An SU(N) antiferromagnet on a graph of eight sites and 13 bonds

Each site has one of N colours A, B, …, and Pᵢⱼ swaps two sites. Enclose the lowest eigenvalue E₀ of
  (a) H = P₁₂ + P₁₃ + P₁₄ + P₂₄ + P₂₅ + P₂₆ + P₃₄ + P₃₅ + P₃₆ + P₄₇ + P₅₆ + P₆₈ + P₇₈, with N = 3
  (b) H = 3P₁₂ + 3P₁₃ + 2P₁₄ + 4P₂₄ + 3P₂₅ + 4P₂₆ + 4P₃₄ + 3P₃₅ + 4P₃₆ + 2P₄₇ + 2P₅₆ + 2P₆₈ + 4P₇₈, with N = 3
  (c) H = P₁₂ + P₁₃ + 2P₁₄ + 2P₂₄ + P₂₅ + 2P₂₆ + 2P₃₄ + P₃₅ + 2P₃₆ + P₄₇ + 2P₅₆ + P₆₈ + 3P₇₈, with N = 3
  (d) H = 2P₁₂ + 2P₁₃ + 2P₁₄ + P₂₄ + 2P₂₅ + P₂₆ + P₃₄ + 2P₃₅ + P₃₆ + P₄₇ + 2P₅₆ + P₆₈ + 4P₇₈, with N = 3

Bounds are rounded outwards (lower ones down, upper ones up). Percentages come from the rounded numbers as printed.

(a) Each swap is ±1, so E₀ ≥ −13. A group of sites is classified by Young diagrams of at most N rows, written by their row lengths. The sum of the swaps of a new site with the group equals the content of the new box, its column minus its row (Jucys and Murphy). Too few colours forbid the lowest contents. The swaps of two new sites with a group add up to their two contents minus their own swap, which must be 1 if their boxes share a row and −1 if they share a column. Split H into the left sides of
  P₁₂ + P₁₃ + P₂₅ + P₃₅ ≥ −2: adding 1 and 5 to {2, 3} gives at least 1 − 2 − 1 from (1, 1), −1 + 0 − 1 from (2)
  P₁₄ + P₂₄ + P₃₄ + P₄₇ ≥ −2: site 4's box has content at least 1 − N = −2
  P₂₆ + P₃₆ + P₅₆ + P₆₈ ≥ −2: site 6's box has content at least −2
  P₇₈ ≥ −1
So E₀ ≥ −7.

For an upper bound, take the antisymmetric states of colours ABC on sites 1, 2 and 4; ABC on sites 3, 5 and 6; AC on sites 7 and 8. A swap is −1 within a group, and between groups its mean is the chance that the two colours agree. So ⟨H⟩ = −1 + 1/3 − 1 − 1 + 1/3 + 1/3 + 1/3 − 1 − 1 + 1/3 − 1 + 1/3 − 1 = −5.

Hence −7 ≤ E₀ ≤ −5, a gap of 21% of the trial energy's depth below the spectrum's mean (at 13/3). Numerically (uncertified) E₀ ≈ −6.7947, so the upper bound has 90% of the slack.

(b) Each swap is ±1, so E₀ ≥ −40. Split H into the left sides of
  P₁₂ + P₁₃ + P₂₅ + P₃₅ ≥ −2: adding 1 and 5 to {2, 3} gives at least 1 − 2 − 1 from (1, 1), −1 + 0 − 1 from (2)
  2(P₁₂ + P₂₄ + P₂₅ + P₂₆ + P₁₃ + P₃₄ + P₃₅ + P₃₆) ≥ −8: adding 2 and 3 to {1, 4, 5, 6} gives at least 0 − 1 + 1 from (2, 1, 1), −2 − 1 − 1 from (2, 2), 0 − 2 − 1 from (3, 1), −1 + 0 − 1 from (4)
  2(P₁₄ + P₂₄ + P₃₄ + P₄₇) ≥ −4: site 4's box has content at least −2
  2(P₂₆ + P₃₆ + P₅₆ + P₆₈) ≥ −4: site 6's box has content at least −2
  4P₇₈ ≥ −4
The shared terms add up: 1 + 2 = 3 for P₁₂, P₁₃, P₂₅, P₃₅; 2 + 2 = 4 for P₂₄, P₂₆, P₃₄, P₃₆. So E₀ ≥ −22.

For an upper bound, take the antisymmetric states of colours ABC on sites 1, 2 and 4; ABC on sites 3, 5 and 6; AB on sites 7 and 8. So ⟨H⟩ = 3·(−1) + 3·(1/3) + 2·(−1) + 4·(−1) + 3·(1/3) + 4·(1/3) + 4·(1/3) + 3·(−1) + 4·(−1) + 2·(1/3) + 2·(−1) + 2·(1/3) + 4·(−1) = −16.

Hence −22 ≤ E₀ ≤ −16, a gap of 20% of the trial energy's depth below the spectrum's mean (at 40/3). Numerically E₀ ≈ −21.2350, so the upper bound has 87% of the slack.

(c) Each swap is ±1, so E₀ ≥ −21. Split H into the left sides of
  P₁₂ + P₂₄ + P₂₅ + P₂₆ + P₁₃ + P₃₄ + P₃₅ + P₃₆ ≥ −4: adding 2 and 3 to {1, 4, 5, 6} gives at least 0 − 1 + 1 from (2, 1, 1), −2 − 1 − 1 from (2, 2), 0 − 2 − 1 from (3, 1), −1 + 0 − 1 from (4)
  P₁₄ + P₂₄ + P₃₄ + P₄₇ ≥ −2: site 4's box has content at least −2
  P₂₆ + P₃₆ + P₅₆ + P₆₈ ≥ −2: site 6's box has content at least −2
  P₁₄ + P₅₆ + 3P₇₈ ≥ −5
Here 1 + 1 = 2 for P₁₄, P₅₆, P₂₄, P₂₆, P₃₄, P₃₆. So E₀ ≥ −13.

For an upper bound, take the antisymmetric states of colours ABC on sites 1, 3 and 4; ABC on sites 2, 5 and 6; AB on sites 7 and 8. So ⟨H⟩ = 1/3 − 1 + 2·(−1) + 2·(1/3) − 1 + 2·(−1) + 2·(−1) + 1/3 + 2·(1/3) + 1/3 + 2·(−1) + 1/3 + 3·(−1) = −31/3 ≤ −10.3333.

Hence −13 ≤ E₀ ≤ −10.3333, a gap of 15% of the trial energy's depth below the spectrum's mean (at 7). Numerically E₀ ≈ −12.5269, so the upper bound has 82% of the slack.

(d) Each swap is ±1, so E₀ ≥ −22. Split H into the left sides of
  P₁₂ + P₁₃ + P₂₅ + P₃₅ ≥ −2: adding 1 and 5 to {2, 3} gives at least 1 − 2 − 1 from (1, 1), −1 + 0 − 1 from (2)
  P₁₂ + P₁₃ + P₁₄ ≥ −2: site 1's box has content at least −2
  P₁₄ + P₂₄ + P₃₄ + P₄₇ ≥ −2: site 4's box has content at least −2
  P₂₅ + P₃₅ + P₅₆ ≥ −2: site 5's box has content at least −2
  P₂₆ + P₃₆ + P₅₆ + P₆₈ ≥ −2: site 6's box has content at least −2
  4P₇₈ ≥ −4
Here 1 + 1 = 2 for P₁₂, P₁₃, P₂₅, P₃₅, P₁₄, P₅₆. So E₀ ≥ −14.

For an upper bound, take the antisymmetric states of colours ABC on sites 1, 2 and 4; ABC on sites 3, 5 and 6; AB on sites 7 and 8. So ⟨H⟩ = 2·(−1) + 2·(1/3) + 2·(−1) − 1 + 2·(1/3) + 1/3 + 1/3 + 2·(−1) − 1 + 1/3 + 2·(−1) + 1/3 + 4·(−1) = −34/3 ≤ −11.3333.

Hence −14 ≤ E₀ ≤ −11.3333, a gap of 14% of the trial energy's depth below the spectrum's mean (at 22/3). Numerically E₀ ≈ −13.5678, so the upper bound has 84% of the slack.